A lower bound on the ¹D energy of Sr³⁴⁺ from three moments of the distance between electrons

In Sr³⁴⁺, N = 4 electrons move around a fixed nucleus of charge Z = 38. In atomic units their nonrelativistic Hamiltonian is H = Σ h_i + Σ 1/r_ij, with h = −½∇² − Z/r and the second sum over the 6 pairs. We bound E, the lowest energy with total spin S = 0, orbital angular momentum L = 2 and even parity, in the continuum and not just in a basis set. H conserves those and the z components of S and L, so we fix them all. States and levels of H always mean those of this sector. Working is shown rounded, but the final bounds have been verified in interval arithmetic from the exact integrals. Bounds on E are rounded outwards, and the windows between them come from the printed numbers. Some other working uses unrounded values, so its last digits may not match, and a number printed as zero may only be small.

Shells and pairs
The levels of h are −Z²/2n², which is −722 for the K shell (1s) and −180.5 for the L shell (2s and 2p). Call everything orthogonal to them external, or X. There h ≥ −Z²/18 = −80.2. The lowest occupation of the shells is K²L², with a one-electron energy of −(5/4)Z² = −1805. Its only ¹D term comes from the configuration 1s² 2p².

The mean of any function of r₁₂ in a pair state is a combination of the direct and exchange radial integrals F^k and G^k of its k-th Legendre component. For Z = 1 these are:
integral | r₁₂ | 1/r₁₂ | 1/r₁₂²
F⁰(1s,1s) | 35/16 | 5/8 | 2/3
F⁰(1s,2s) | 1007/162 | 17/81 | 0.09007
G⁰(1s,2s) | −896/19683 | 16/729 | 512/10935
F⁰(1s,2p) | 2549/486 | 59/243 | 0.08833
G¹(1s,2p) | −896/2187 | 112/2187 | 256/3645
F⁰(2p,2p) | 1815/256 | 93/512 | 11/210
F²(2p,2p) | −165/256 | 45/512 | 2/21

They scale as 1/Z, Z and Z². Here are the pair states at Z = 38, with the mean number of pairs that the ¹D term has in each.
pair | number | integrals | ⟨r₁₂⟩ | ⟨1/r₁₂⟩ | ⟨1/r₁₂²⟩
1s² ¹S | 1 | F⁰ | 0.05757 | 23.75 | 962.7
1s2s ¹S | 0 | F⁰ + G⁰ | 0.1624 | 8.809 | 197.7
1s2s ³S | 0 | F⁰ − G⁰ | 0.1648 | 7.141 | 62.45
1s2p ¹P° | 1 | F⁰ + (1/3)G¹ | 0.1344 | 9.875 | 161.4
1s2p ³P° | 3 | F⁰ − (1/3)G¹ | 0.1416 | 8.578 | 93.74
2p² ¹D | 1 | F⁰ + (1/25)F² | 0.1859 | 7.036 | 81.14

The upper bound
Summed over the pairs, the repulsion is 23.75 + 9.875 + 3·8.578 + 7.036 = 66.4, so the hydrogenic state has the energy −1738.6. With Z − q in place of Z in its orbitals, it has −(5/4)(Z² − q²) + 1.747(Z − q). That is least at q = 0.699, and gives E ≤ −1739.2. Hydrogenic orbitals with the separate charges 37.6 for 1s and 36 for 2p give E ≤ −1739.7.

A first lower bound
Bazley's inequality says that 1/r₁₂ ≥ Π(Π r₁₂ Π)⁻¹Π for any projector Π on pair states. For each pair we may choose Π according to where the other electrons are, since that commutes with everything that acts on the pair. Take Π to project on the KK, KL or LL pair states, whichever makes the number of K electrons 2. The resulting Hamiltonian conserves the occupation of the shells. With two K electrons, each pair within the K and L shells keeps a repulsion of 1/⟨r₁₂⟩. All other pairs keep nothing.

In K²L² the repulsion kept is 17.37 + 7.439 + 3·7.061 + 5.379 = 51.4, which gives an energy of −1753.6. In K²LX, the K and L electrons must have spin 1/2. Of such terms, 1s² 2s ²S keeps the least repulsion, 17.37 + (1/2)·6.158 + (3/2)·6.069 = 29.6. In the same way, each other occupation that occurs in the sector has a floor under its energy.
occupation | one-electron energy ≥ | lowest term | repulsion kept | floor
K²LX | −1704.7 | 1s² 2s ²S | 29.6 | −1675.2
K²X² | −1604.4 | 1s² ¹S | 17.4 | −1587.1
KL³ | −1263.5 | – | 0 | −1263.5
KL²X | −1163.2 | – | 0 | −1163.2
KLX² | −1062.9 | – | 0 | −1062.9
L⁴ | −722.0 | – | 0 | −722.0
L³X | −621.7 | – | 0 | −621.7
L²X² | −521.4 | – | 0 | −521.4
Of the remaining occupations that symmetry doesn't rule out, KX³ has the lowest floor, −962.7.
Every floor is higher, so E ≥ −1753.7.

Spending the spare energy
The other occupations have energy to spare, and we can trade it for more repulsion in the lowest one. Write V = 1/r₁₂, W = Π(Π r₁₂ Π)⁻¹Π and Q = 1 − Π. Bazley's inequality loses Δ = ΠVΠ − W. For any operator Y, expanding (1 − r₁₂Y)†V(1 − r₁₂Y) ≥ 0 gives V ≥ Y + Y† − Y†r₁₂Y. With Y = (1 − τ)W + τVΠ, that is V ≥ ΠVΠ − (1 − τ)²Δ + τ(QVΠ + ΠVQ). The last term takes the pair out of Π, and we remove it by completing a square with any κ > 0:
V ≥ ΠVΠ − (1 − τ)²Δ − τ²σ²/κ − κQ, where σ² = ΠV²Π − (ΠVΠ)².
The best τ is Δκ/(Δκ + σ²), which recovers τΔ. In return, a pair that is outside Π now attracts with strength κ. We use this only where the other electrons' shells are those of K²L² less a pair in Π, with its own κ and τ for KK, KL and LL pairs, and keep Bazley's inequality elsewhere.

For example, 1s2p ³P° has Δ = 8.578 − 1/0.1416 = 1.52 and σ² = 93.74 − 8.578² = 20.2. For small κ a class of pairs recovers about κΔ²/σ². Summed over the pairs:
pairs | Δ | σ² | Δ²/σ²
KK | 6.38 | 399 | 0.10
KL | 6.99 | 124 | 0.39
LL | 1.66 | 31.6 | 0.087

Each other occupation pays for every pair whose removal leaves the same shells as removing a pair from K²L². Its spare energy, the height of its floor above −1753.6, has to cover both that payment and the gain in the bound.
occupation | spare energy | payment
K²LX | 78.5 | 2κ_KL + κ_LL
K²X² | 166.6 | κ_LL
KL³ | 490.1 | 3κ_KK + 3κ_KL
KL²X | 590.4 | κ_KK + 2κ_KL
KLX² | 690.7 | κ_KL
L⁴ | 1032 | 6κ_KK
L³X | 1132 | 3κ_KK
L²X² | 1232 | κ_KK

The occupation with the least to spare for each payment is K²LX. A unit of its spare energy buys at first 0.39/2 = 0.20 from KL pairs or 0.087 from LL pairs. It pays nothing for KK pairs, so only the other occupations limit κ_KK. We optimize the prices in several forms, to two digits, and note which occupation has the least left over.
form | κ_KK | κ_KL | κ_LL | least left over | gain
all equal | 23 | 23 | 23 | K²LX | 6.6
only KK pairs | 160 | 0 | 0 | KL³ | 4.6
only KK and KL pairs | 120 | 34 | 0 | K²LX | 8.8
only KK and LL pairs | 160 | 0 | 72 | K²LX | 5.9
all free | 130 | 27 | 15 | K²LX | 9.2

The proof
KK pairs: σ²/κ is 399/130 = 3.07, so take τ = 0.68 ≈ 6.38/(6.38 + 3.07). The loss is 0.32²·6.38 + 0.68²·3.07 = 2.07.
KL pairs: σ²/κ is 124/27 = 4.60, so take τ = 0.60 ≈ 6.99/(6.99 + 4.60). The loss is 0.40²·6.99 + 0.60²·4.60 = 2.78.
LL pairs: σ²/κ is 31.6/15 = 2.11, so take τ = 0.44 ≈ 1.66/(1.66 + 2.11). The loss is 0.56²·1.66 + 0.44²·2.11 = 0.928.
So K²L² keeps a repulsion of 66.4 − 5.8 = 60.6, for an energy of −1744.4. After paying, the lowest other floors are −1675.2 − 2·27 − 15 = −1744.2 for K²LX, −1263.5 − 3·130 − 3·27 = −1734.5 for KL³ and −1587.1 − 15 = −1602.1 for K²X².

Result
−1744.4 ≤ E ≤ −1739.7. The window of 4.7 is 7.1% of the hydrogenic state's repulsion, where Bazley's inequality alone left 14.0. For comparison, we try the hydrogenic states of four other terms, each at its best q. Only 1s² 2s² with 1s² 2p² ¹S comes out below our window. It has a repulsion of 1.559Z, so with q = 0.624 its energy is at most −1746.2. That proves that the lowest ¹D state lies at least 1.8 above the lowest ¹S state.